57 particles with the Yukawa repulsion exp(−2r)/r in a periodic 2D cell

57 identical classical particles lie in a periodic cell of area 57, which is a square. They and their images interact by v(r) = exp(−2r)/r. Enclose e₀, the least value of the energy per particle e.

Bounds, including those on the frustration, are rounded outwards (lower ones down, upper ones up). Gaps come from the printed bounds.

The edges are 7.55, 7.55, and the wave exp(2πik·x) with indices (n₁ n₂) has k² = q/57, where q = n₁² + n₂². Take Ewald's split v = s + w with s = ∫ exp(−τr²) exp(−1/τ) dτ/√(πτ) over τ > π, and let a hat denote the Fourier transform. Then e = b + ½ Σ s(r) + ½ Σ m ŵ(k). The first sum is over a particle's partners and images, averaged over particles, and the second over k ≠ 0, with m = |Σ exp(2πik·x)|²/3249. The constant is b = [ŵ(0) − w(0)]/2 = 0.36505. Both sums are nonnegative, so e₀ ≥ 0.3650.

A Bravais lattice fits if its reciprocal basis has integer indices with determinant ±57. The best found are:
basis | q | first three r (partners) | ½ Σ s | ½ Σ m ŵ | e, at most
(7 −3) (5 6) | 58, 61 | 1.009 (2), 1.034 (2), 1.221 (2) | 0.0172794 | 0.0149908 | 0.39733
(7 −2) (4 7) | 53, 65 | 0.964 (2), 1.068 (2), 1.257 (2) | 0.018979 | 0.016355 | 0.40039
(1 7) (8 −1) | 50, 65 | 0.937 (2), 1.068 (2), 1.408 (2) | 0.0215 | 0.0183 | 0.4049
(6 −3) (1 9) | 45, 82 | 0.889 (2), 1.199 (2), 1.221 (2) | 0.0259 | 0.0218 | 0.4128
The best of 304 numerical descents is lower by 0.00215. A particle's nearest partners average 0.035 at 0.92, 0.14 at 0.94, 0.28 at 0.99–1.00, 0.14 at 1.03, 4.77 at 1.05–1.12 and 0.28 at 1.14–1.15, and its verified energy gives e₀ ≤ 0.39518.

Following Delsarte and Yudin, move a function g(x) = Σ g_k cos(2πk·x)/57 from the first sum to the second. Both stay nonnegative if g lies below s summed over images and g_k ≥ −ŵ(k), and the bound rises by [g₀ − g(0)]/2. Linear programs find g, and Taylor bounds on boxes prove the inequality. Gaps are relative to the 0.0301 between b and the upper bound. Unused waves have g_k = 0, so their ½ Σ m ŵ is dropped, which is listed for the best trial on the same scale. The relaxed (dual) optimum can give an unused wave an impossible m ≤ −0.002, and the first with k² < 5.5 is named.
q up to | waves | lower bound | gap | dropped | violated | seconds
18 | 60 | 0.3671 | 93% | 46% | m(4 2) = −0.44 | 0.2
37 | 120 | 0.3764 | 62% | 46% | m(6 2) = −0.31 | 0.3
61 | 192 | 0.3798 | 51% | 42% | m(8 4) = −0.0043 | 0.3
125 | 400 | 0.39332 | 6.2% | under 0.1% | m(8 8) = −0.13 | 0.6
185 | 592 | 0.39362 | 5.2% | under 0.1% | m(14 1) = −0.015 | 1.2
281 | 884 | 0.39364 | 5.1% | under 0.1% | m(13 11) = −0.025 | 1.3
So 0.39364 ≤ e₀ ≤ 0.39518.

Some waves of the best certificate, with m averaged over those related by symmetry (uncertified; 0 means zero within the solvers' tolerance):
indices | number | q | k | ŵ | ŵ + g_k | m, relaxed | m, trial
(1 0) | 4 | 1 | 0.132 | 1.12 | 1.17 | 0 | 1×10⁻⁶
(1 1) | 4 | 2 | 0.187 | 0.960 | 1.01 | 0 | 2×10⁻⁶
(2 0) | 4 | 4 | 0.265 | 0.723 | 0.760 | 0 | 2×10⁻⁶
(4 2) | 8 | 20 | 0.592 | 0.137 | 0.133 | 0 | 0.00013
(6 3) | 8 | 45 | 0.889 | 0.0191 | 0.00814 | 0 | 0.0013
(7 0) | 4 | 49 | 0.927 | 0.0143 | 0.00447 | 0 | 0.0012
(5 5) | 4 | 50 | 0.937 | 0.0133 | 0.00370 | 0 | 0.0027
(7 1) | 8 | 50 | 0.937 | 0.0133 | 0.00380 | 0 | 0.00061
(6 4) | 8 | 52 | 0.955 | 0.0115 | 0.0026 | 0 | 0.0061
(7 2) | 8 | 53 | 0.964 | 0.0108 | 0.0022 | 0 | 0.0024
(7 3) | 8 | 58 | 1.009 | 0.00758 | 0.00065 | 0 | 0.0056
(6 5) | 8 | 61 | 1.034 | 0.00616 | 8.0×10⁻⁵ | 0 | 0.013
(8 0) | 4 | 64 | 1.060 | 0.00501 | 0 | 0.33 | 0.39
(7 4) | 8 | 65 | 1.068 | 0.00468 | 0 | 0.37 | 0.43
(8 1) | 8 | 65 | 1.068 | 0.00468 | 0 | 0.020 | 0.0088
(8 2) | 8 | 68 | 1.092 | 0.00382 | 0 | 0.13 | 0.0039
(6 6) | 4 | 72 | 1.124 | 0.00292 | 0 | 0.13 | 0.0081
(8 3) | 8 | 73 | 1.132 | 0.00273 | 4.2×10⁻⁵ | 0 | 0.0014
(7 5) | 8 | 74 | 1.139 | 0.00256 | 0 | 0.0037 | 0.0091
(8 4) | 8 | 80 | 1.185 | 0.00172 | 0.00039 | 0 | 0.015
(9 0) | 4 | 81 | 1.192 | 0.00161 | 0.00042 | 0 | 0.021
Over all waves, and from unrounded values, the trial's ½ Σ (ŵ + g_k) m is 49% of the gap, with 5% from (4 2), and its pairs' s − g is the rest.

The infinite triangular crystal has e = 0.393543. This cell provably frustrates it, by between 9.7×10⁻⁵ and 0.0017 per particle.